Casimir inequalities for a spin-(½, 3/2, ½, ½, ½) Heisenberg strip with five sites, one square and one pendant spin per cell

Each cell n ∈ ℤ has spins aₙ, bₙ, cₙ, dₙ and fₙ of lengths ½, 3/2, ½, ½ and ½ (ħ = 1), and

H = Σₙ [2 (aₙ·bₙ + cₙ·aₙ₊₁) + 4 (aₙ·cₙ + cₙ·dₙ + dₙ·fₙ) + bₙ·dₙ].

Bound the ground-state energy per cell, e, in exact rationals by adding angular momenta.

Bounds and percentage ranges are rounded outwards (lower ends down, upper ends up). The gap and percentages come from the printed bounds.

Averaged over n, let x = ⟨aₙ·bₙ⟩, y = ⟨aₙ·cₙ⟩, z = ⟨bₙ·dₙ⟩, u = ⟨cₙ·dₙ⟩, v = ⟨cₙ·aₙ₊₁⟩ and w = ⟨dₙ·fₙ⟩, so that e = 2x + 4y + z + 4u + 2v + 4w. A block here is two groups of spins, with one coupling inside each and one between them. The pairs in a group of total length A add up to [A(A + 1) − Σs(s + 1)]/2, and groups of lengths A ≥ B have a scalar product in [−B(A + 1), AB]. A block's lowest level is a linear inequality on the means, and a linear program combines these.

Single bonds give x ≥ −5/4, y ≥ −3/4, z ≥ −5/4, u ≥ −3/4, v ≥ −3/4 and w ≥ −3/4, so e ≥ −5/2 − 3 − 5/4 − 3 − 3/2 − 3 = −57/4 = −14.25.

Blocks of three spins:
- a₁·(b₁ + c₁) ≥ −½×(2 + 1), so x + y ≥ −3/2 (the last optimum had −2).
- c₁·(a₁ + a₂) ≥ −½×(1 + 1), so y + v ≥ −1 (was −3/2).
- d₁·(b₁ + c₁) ≥ −½×(2 + 1), so z + u ≥ −3/2 (was −2).
- d₁·(b₁ + f₁) ≥ −½×(2 + 1), so z + w ≥ −3/2 (was −2).
- d₁·(c₁ + f₁) ≥ −½×(1 + 1), so u + w ≥ −1 (was −3/2).
Then e = 2(x + y) + 2(y + v) + (1/2)(z + u) + (1/2)(z + w) + (7/2)(u + w) ≥ −3 − 2 − 3/4 − 3/4 − 7/2 = −10. An optimal point is x = −1, y = −1/2, z = −1, u = −1/2, v = −1/2, w = −1/2.

Blocks of four spins:
- d₁·(b₁ + c₁ + f₁) ≥ −½×(5/2 + 1), so z + u + w ≥ −7/4 (was −2).
Then e = 2(x + y) + 2(y + v) + (z + u + w) + 3(u + w) ≥ −3 − 2 − 7/4 − 3 = −39/4 = −9.75. An optimal point is x = −3/4, y = −3/4, z = −3/4, u = −1/4, v = −1/4, w = −3/4. Such blocks of five or six gain nothing in x, y, z, u, v and w alone.

All two-group blocks of up to six among seven consecutive spins (ordered a₁, b₁, c₁, d₁, f₁, a₂, …), with 30 unknowns, stay at −39/4.

From above, take products of blocks in which two groups at full length are coupled to their least total spin. The projection theorem gives the moments, and a bond between blocks has their product. Periods of 1 and 2 cells were searched.
- Single spins, repeated every cell: point a₁, d₁ up and b₁, c₁, f₁ down. Then x = −3/4, y = −1/4, z = −3/4, u = −1/4, v = −1/4 and w = −1/4, so e ≤ −23/4 = −5.75.
- Pairs, repeated every cell: couple b₁ with a₁ to total spin 1, pointing up, so that ⟨a₁·b₁⟩ = −5/4, ⟨bᶻ₁⟩ = 5/4 and ⟨aᶻ₁⟩ = −1/4; couple d₁ with f₁ to a singlet, so that ⟨d₁·f₁⟩ = −3/4; point c₁ up. Then x = −5/4, y = −1/8, z = 0, u = 0, v = −1/8 and w = −3/4, so e ≤ −25/4 = −6.25.
- Up to five spins, repeated every cell: couple b₁ + c₁ + f₁ (spin 5/2) with a₁ + d₁ (spin 1) to total spin 3/2, pointing up, so that, for example, ⟨a₁·b₁⟩ = −21/20, ⟨a₁·c₁⟩ = −7/20, ⟨bᶻ₁⟩ = 63/50, ⟨cᶻ₁⟩ = 21/50 and ⟨aᶻ₁⟩ = −3/10. Then x = −21/20, y = −7/20, z = −21/20, u = −7/20, v = −63/500 and w = −7/20, so e ≤ −3801/500 = −7.602.

Numerically, locally translation-invariant density matrices on 9 spins certify e ≥ −8.453 (0.9 s for the best cluster tried), and a matrix-product state of bond dimension 32 certifies e ≤ −8.394 (0.8 s). The gap between the rational bounds −39/4 and −3801/500 is 2.15, about 26% of |e| ≈ 8.394. By the numerical bounds, the rational lower bound's own error is 60 to 64% of that gap.

The matrix-product state has x = −1.003, y = −0.424, z = −0.655, u = −0.361, v = −0.209 and w = −0.544 (uncertified). Its excess over −39/4 is the sum of each inequality's slack times its multiplier:

inequality | slack | multiplier | product
x + y ≥ −3/2 | 0.073 | 2 | 0.146
y + v ≥ −1 | 0.367 | 2 | 0.734
z + u + w ≥ −7/4 | 0.190 | 1 | 0.190
u + w ≥ −1 | 0.095 | 3 | 0.285

These products, from the rounded means, add up to 1.355.

With coupling J on the y, u and w bonds, e = 2x + Jy + z + Ju + 2v + Jw. Other blocks then matter too:
- a₂·(c₁ + b₂) ≥ −½×(2 + 1), so x + v ≥ −3/2.
- a₂·(c₁ + b₂ + c₂) ≥ −½×(5/2 + 1), so x + y + v ≥ −7/4.

J | optimal x, y, z, u, v, w | e ≥
0 to 1 | −3/4, −1/4, −5/4, −1/4, −3/4, −1/4 | −17/4 − (3/4)J
1 to 2 | −3/4, −1/4, −3/4, −1/4, −3/4, −3/4 | −15/4 − (5/4)J
2 to 8 | −3/4, −3/4, −3/4, −1/4, −1/4, −3/4 | −11/4 − (7/4)J